Exactly solvable pieces for the spin-1 Heisenberg model on the star lattice, J = (1, 3/4)

Spins 1 sit on the infinite star lattice (3.12²). Its 2D cell has six sites (A1 to A6), and A6(0,−1) is A6 shifted by (0,−1) cells. Each cell's nine bonds form two symmetry classes:
class 1, J₁ = 1: A1–A2, A1–A3, A2–A3, A4–A5, A4–A6, A5–A6 (making triangles)
class 2, J₂ = 3/4: A1–A6(0,−1), A2–A4, A3–A5(−1,0) (making dimers)
H = Σ J Sᵢ·Sⱼ counts each bond once, with ħ = 1. Bound the ground-state energy per site, e.

Decimal bounds are rounded outwards (lower ones down, upper ones up). Gaps and percentages come from the printed numbers.

Let cₖ be the mean of ⟨S·S⟩ over class k. The classes have 1 and 1/2 bonds per site, so e = c₁ + (3/8)c₂. An operator inequality on a small piece, averaged over its symmetry copies, constrains c₁ and c₂ in any state. Minimizing e under such constraints gives a lower bound. A piece's sites are numbered as listed, and a sum of spins shares its letter with its quantum number.

Single bonds allow −2 ≤ c₁, c₂ ≤ 1, so e ≥ −11/4, with the optimum c = (−2, −2).

Stars.
(a) On the two-arm star {A1, A2, A3}, K = S₂+S₃ and T = S₁+K give S₁·K = (1/2)T(T+1) − (1/2)K(K+1) − 1, with minimum −3 at (K, T) = (2, 1) (next −2 at (1, 0), then −1 at (1, 1) and (2, 2)). Its two bonds of class 1 give 2c₁ ≥ −3, which the last optimum's −4 violates.
(b) On the three-arm star {A1, A2, A3, A6(0,−1)}, K = S₂+S₃+S₄ and T = S₁+K give S₁·K = (1/2)T(T+1) − (1/2)K(K+1) − 1, with minimum −4 at (K, T) = (3, 2) (next −3 at (2, 1), then −2 at (1, 0)). Its bonds 1–2, 1–3 (class 1) and 1–4 (class 2) give 2c₁ + c₂ ≥ −4, which the last optimum's −6 violates.
By (a) and (b), e = (1/8)(2c₁) + (3/8)(2c₁ + c₂) ≥ −3/8 − 3/2 = −15/8, now at c = (−3/2, −1).

Simplices.
(c) On the triangle {A1, A2, A3}, T = S₁+S₂+S₃ gives S₁·S₂ + S₁·S₃ + S₂·S₃ = (1/2)T(T+1) − 3, with minimum −3 at T = 0 (next −2 at 1, then 0 at 2). Its three bonds of class 1 give 3c₁ ≥ −3, which the last optimum's −9/2 violates.
By (b) and (c), e = (3/8)(2c₁ + c₂) + (1/12)(3c₁) ≥ −3/2 − 1/4 = −7/4, now at c = (−1, −2).

Pieces with weighted inner bonds.
(d) On the tailed triangle {A1, A6(0,−1), A2, A3}, K = S₃+S₄, L = S₂+K and T = S₁+L give S₁·L + S₃·S₄ = (1/2)T(T+1) − (1/2)L(L+1) + (1/2)K(K+1) − 3, with minimum −4 at (K, L, T) = (0, 1, 0) and (1, 2, 1) (next −3). Its bonds 1–3, 1–4, 3–4 (class 1) and 1–2 (class 2) give 3c₁ + c₂ ≥ −4, which the last optimum's −5 violates.
(e) On the tailed triangle {A1, A6(0,−1), A2, A3}, K = S₃+S₄, L = S₂+K and T = S₁+L give 2S₁·L + S₃·S₄ = T(T+1) − L(L+1) + (1/2)K(K+1) − 4, with minimum −7 at (K, L, T) = (1, 2, 1) and (2, 3, 2) (next −6 at (0, 1, 0)). Its bonds 1–3, 1–4, 3–4 (class 1) and 1–2 (class 2), counted with their weights, give 5c₁ + 2c₂ ≥ −7, which the last optimum's −9 violates.
By (d) and (e), e = (1/8)(3c₁ + c₂) + (1/8)(5c₁ + 2c₂) ≥ −1/2 − 7/8 = −11/8, now at c = (−1, −1).

Trial states give upper bounds.
Point the spins in a plane, with A1 at 0°, A2 at 120°, A3 at 240°, A4 at 300°, A5 at 60°, A6 at 180° in every cell. Then c₁ = cos 120° and c₂ = cos 180°, so e ≤ −7/8 = −0.875.
Put A3, A4 and A6 down and A1, A2 and A5 up in every cell. Then 4 of 6 and 3 of 3 bonds are antiparallel, so c = (−1/3, −1) and e ≤ −17/24 < −0.7083.
On each antiparallel bond, with i up and j down, now apply exp(−2iθ SˣᵢSʸⱼ), and write s = sin θ, u = cos θ. These gates commute, and a partner of spin S shortens a site's mean spin by u^(2S). Summing 2S over a site's partners gives m = 4 (A1, A2, A4, A6) and 6 (A3, A5). With g = uᵐ⁻¹, a gated bond's ⟨S·S⟩ is multiplied by gᵢgⱼ + s(gᵢ + gⱼ), and any other's by u^(2S) for each partner that its ends don't share:
  c₁ = (1/3)u⁴ − (2/3)u⁸ − (2/3)su³ − (2/3)su⁵
  c₂ = −(2/3)u⁶ − (1/3)u¹⁰ − (4/3)su³ − (2/3)su⁵
At s = 0.25, c ≈ (−0.51514, −1.23512) and e ≤ −0.9783.
Or isolate the triangles {A1, A2, A3} and {A4, A5, A6}, repeated in every cell. Rotation-averaged ground states make all other bonds vanish. On {A1, A2, A3}, the levels are those of (c). So e ≤ (−2 × 3)/6 = −1.

Each row keeps the pieces above it, except in the last column. Gaps run from the exact fractions above to the −1 of the product of pieces, relative to its magnitude.
pieces added | inequalities kept for these pieces (the strongest for each left side) | e ≥ | gap | e ≥ from these and single bonds
single bonds | 4 | −2.7500 | 175% | −2.7500
stars | 3 | −1.8750 | 88% | −1.8750
simplices | 1 | −1.7500 | 75% | −1.7500
pieces with weighted inner bonds | 6 | −1.3750 | 38% | −1.3750
The last column also rests on:
  for simplices, e = (3/8)c₂ + (1/3)(3c₁) ≥ −3/4 − 1 = −7/4
Of the inequalities kept in all rows together, five aren't printed above, as no bound in the table needs them.

So −1.3750 ≤ e ≤ −1.0000. The product of pieces, with c = (−1, 0), leaves slack 1 in (d) and 2 in (e). Multiplied by 1/8 and 1/8, that is 33% and 67% of the gap of 3/8. With e ≤ −1, the inequalities above force −1.000 ≤ c₁ ≤ −0.250; c₂ ≤ 0.000.

Varying J₂ alone needs no new inequality. The bound is then a broken line:
J₂ | optimal c | e ≥
0 to 4/5 | (−1, −1) | −1 − (1/2)J₂
4/5 to 2 | (−3/5, −2) | −3/5 − J₂